Casimir bounds for spins 2 on a triangulated polyhedron with 13 vertices

All 13 sites have spin s = 2. H = Σ J Sᵢ·Sⱼ over 33 bonds:
J = 3 on 1–2, 1–9, 1–10, 2–3, 2–8, 2–9, 3–6, 3–8, 5–6, 5–10, 6–7, 7–8, 7–12, 8–12, 9–12, 9–13, 10–13, 12–13
J = 1 on 1–4, 2–4, 3–4, 4–5, 4–6, 4–10, 5–11, 6–8, 6–11, 7–11, 8–9, 9–10, 10–11, 11–12, 11–13
Bound E₀, the lowest of its 1.2×10⁹ energies, by splitting H into solvable pieces.

Bounds, including those in the coupled state's steps, are rounded outwards (lower ones down, upper ones up). Gaps, the slack and its shares come from the printed numbers.

If H is a sum of pieces, E₀ is at least the sum of their lowest eigenvalues. S(A) sums the spins on the sites A, so S(A)² = Σ s(s+1) + 2Σ Sᵢ·Sⱼ. Two such spins of sizes a and b, coupled to c (written a ⊗ b → c), have S(A)·S(B) = [c(c+1) − a(a+1) − b(b+1)]/2. Images are under the 4 symmetries generated by (1 3)(6 10)(7 13)(8 9) and (1 7)(2 12)(3 13)(4 11)(6 10)(8 9).

Minimizing each bond, E₀ ≥ −18×3×2×(2 + 1) − 15×2×(2 + 1) = −414. That would need S₄·S(1,2,3,5,6,10) = −6×6 = −36, below its minimum −26.

A star is a site with some of its neighbours. A linear program shares the couplings among stars:
  S₂·S(1,3,4,8,9) ≥ −2×(10 + 1) = −22; likewise S₁₂·S(7,8,9,11,13)
  S₆·S(3,4,5,7,11) ≥ −2×(10 + 1) = −22; likewise S₁₀·S(1,4,5,11,13)
  S₈·S(2,3,6,7,12) ≥ −2×(10 + 1) = −22; likewise S₉·S(1,2,10,12,13)
  0.5 S₈·S(2,3,7,9,12) ≥ −0.5×2×(10 + 1) = −11; likewise S₉·S(1,2,8,12,13)
  S₁·S(2,4,9,10) ≥ −2×(8 + 1) = −18; likewise S₃·S(2,4,6,8), S₇·S(6,8,11,12) and S₁₃·S(9,10,11,12)
  0.5 S₂·S(1,3,8,9) ≥ −0.5×2×(8 + 1) = −9; likewise S₁₂·S(7,8,9,13)
  S₅·S(4,6,10,11) ≥ −2×(8 + 1) = −18
  0.5 S₁·S(2,9,10) ≥ −0.5×2×(6 + 1) = −7; likewise S₃·S(2,6,8), S₇·S(6,8,12) and S₁₃·S(9,10,12)
  0.5 S₆·S(3,5,7) ≥ −0.5×2×(6 + 1) = −7; likewise S₁₀·S(1,5,13)
  0.5 S₅·S(6,10) ≥ −0.5×2×(4 + 1) = −5
Pairs in several pieces get their full J: 2×1 + 2×0.5 = 3 on 1–2, 1–9, 1–10, 2–8, 5–6; 2×0.5 = 1 on 8–9 (and pairs equivalent by symmetry). So E₀ ≥ −2×22 − 2×22 − 2×22 − 2×11 − 4×18 − 2×9 − 18 − 4×7 − 2×7 − 5 = −309. No weights do better: ⟨Sᵢ·Sⱼ⟩ = −4.75 on 1–2, 1–9; −4 on 1–4, 2–4, 4–5, 4–6, 6–8, 8–9; −4.5 on 1–10; −4.25 on 2–8; −5 on 5–6 (and images) obeys all such inequalities at this energy. But it makes S(1,2,9)² = 18 + 2×(−2×4.75 − 4.25) = −9.5, below its minimum 0.

Adding triangles:
  2 S₆·S(3,5,7) ≥ −2×2×(6 + 1) = −28; likewise S₁₀·S(1,5,13)
  0.25 S(1,2,4)² ≥ 0; likewise S(2,3,4)², S(7,11,12)² and S(11,12,13)²
  1.25 S(1,2,9)² ≥ 0; likewise S(2,3,8)², S(7,8,12)² and S(9,12,13)²
  0.25 S(1,4,10)² ≥ 0; likewise S(3,4,6)², S(6,7,11)² and S(10,11,13)²
  0.25 S(1,9,10)² ≥ 0; likewise S(3,6,8)², S(6,7,8)² and S(9,10,13)²
  0.25 S(2,8,9)² ≥ 0; likewise S(8,9,12)²
  0.25 S(4,5,6)² ≥ 0; likewise S(4,5,10)², S(5,6,11)² and S(5,10,11)²
Pairs in several pieces get their full J: 2.5 + 0.5 = 3 on 1–2, 1–9, 2–8; 2×0.5 = 1 on 1–4, 2–4, 4–5, 4–6, 6–8, 8–9; 2 + 2×0.5 = 3 on 1–10, 5–6 (and pairs equivalent by symmetry). Subtract the squares' s(s+1) terms, 28.5×6 = 171. So E₀ ≥ −2×28 − 171 = −227. Bicliques such as S(2,6)·S(3,4,8) gain nothing.

Any state's mean energy bounds E₀ from above. A collinear state with 4, 6, 8, 9, 10, 11 down frustrates 1–2, 2–3, 4–6, 4–10, 6–8, 6–11, 7–12, 8–9, 9–10, 10–11, 12–13 and gives −14×12 − 8×4 + 7×4 + 4×12 = −124. In a coupled state Sᵢ acts as gᵢS(A) (projection theorem), with g = 1 at first. Joining A to B adds the energy K times the product S(A)·S(B), where K = Σ J gᵢgⱼ over the bonds between them:
  Align S(1,13) to 4: g = 1/2.
  Align S(2,12) to 4: g = 1/2.
  Align S(3,5,7) to 6: g = 1/3.
  Align S(4,8,9,11) to 8: g = 1/4, inner bonds 1×4 = 4.
  S(3,5,7) with S₆, 6 ⊗ 2 → 4: product (20 − 42 − 6)/2 = −14, K = 3×3×(1/3) = 3, energy −42; g scales by (42 − 14)/20 = 7/5 and −2/5.
  S(1,13) with S(3,5,6,7), 4 ⊗ 4 → 8: product (72 − 20 − 20)/2 = 16, K = 0, energy 0; g scales by 1/2 and 1/2.
  S(1,3,5,6,7,13) with S₁₀, 8 ⊗ 2 → 6: product (42 − 72 − 6)/2 = −18, K = 2×3×(1/4) + 3×(7/30) = 2.2, energy −39.6; g scales by (72 − 18)/42 = 9/7 and −2/7.
  S(1,3,5,6,7,10,13) with S(4,8,9,11), 6 ⊗ 8 → 7: product (56 − 42 − 72)/2 = −29, K = 2×1×(1/4)×(9/28) + 2×3×(1/4)×(9/28) + 4×1×(1/4)×(3/10) + 2×3×(1/4)×(3/10) + 3×1×(−9/35)×(1/4) + 3×1×(−2/7)×(1/4) = 69/70, energy −2001/70; g scales by (42 − 29)/56 = 13/56 and 43/56.
  S(1,3…11,13) with S(2,12), 7 ⊗ 4 → 3: product (12 − 56 − 20)/2 = −32, K = 2×3×(117/1568)×(1/2) + 2×3×(39/560)×(1/2) + 2×1×(43/224)×(1/2) + 4×3×(43/224)×(1/2) = 1741/980, energy < −56.848.
So E₀ ≤ 4 − 42 − 39.6 − 2001/70 − 56.848 < −163.03, with S = 3.

method | certified E₀ | relative gap to −174.13
33 bonds | ≥ −414.00 | 138%
+ 449 stars | ≥ −309.00 | 77%
+ 22 triangles | ≥ −227.00 | 30%
+ 48 bicliques | ≥ −227.00 | 30%
+ mixtures of S(A)², S(B)², S(A)·S(B) on pairs, ≤ 6 connected sites, stars or bicliques (0.8 s) | ≥ −193.16 | 11%
SDP, ⟨O†O⟩ ≥ 0 for O linear in the spins (28 moments, <0.1 s) | ≥ −222.52 | 28%
SDP, O quadratic (881 moments, 1 s) | ≥ −178.19 | 2.3%
collinear | ≤ −124.00 | 29%
coupled | ≤ −163.03 | 6.4%
matrix-product state (80 multiplets kept, S = 2, 10 s) | ≤ −174.13 | 0

Uncertified ⟨Sᵢ·Sⱼ⟩, averaged over images, in the matrix-product state (coupled state in brackets): −2.06 (−1.15) on 1–2, −2.40 (−2.25) on 1–4, −2.34 (−2.25) on 1–9, −4.32 (−4.58) on 1–10, −2.11 (−3.07) on 2–4, −2.78 (−3.07) on 2–8, −2.38 (−2.18) on 4–5, 0.94 (1.97) on 4–6, −4.28 (−4.43) on 5–6, 0.67 (1.97) on 6–8, 3.03 (4.00) on 8–9. The last split's slack, −174.13 + 227 = 52.87, divides among its pieces by how far their means in that state (from unrounded correlations) exceed their minima:
piece | mean | minimum | share with images
1.25 S(1,2,9)² | 4.55 | 0 | 34%
0.25 S(4,5,6)² | 1.64 | 0 | 12%
0.25 S(1,4,10)² | 1.6 | 0 | 12%
0.25 S(2,8,9)² | 3.2 | 0 | 12%
0.25 S(1,9,10)² | 1.5 | 0 | 11%
0.25 S(1,2,4)² | 1.2 | 0 | 9%
2 S₆·S(3,5,7) | −25.8 | −28 | 8%
Rounding makes the shares total 98%.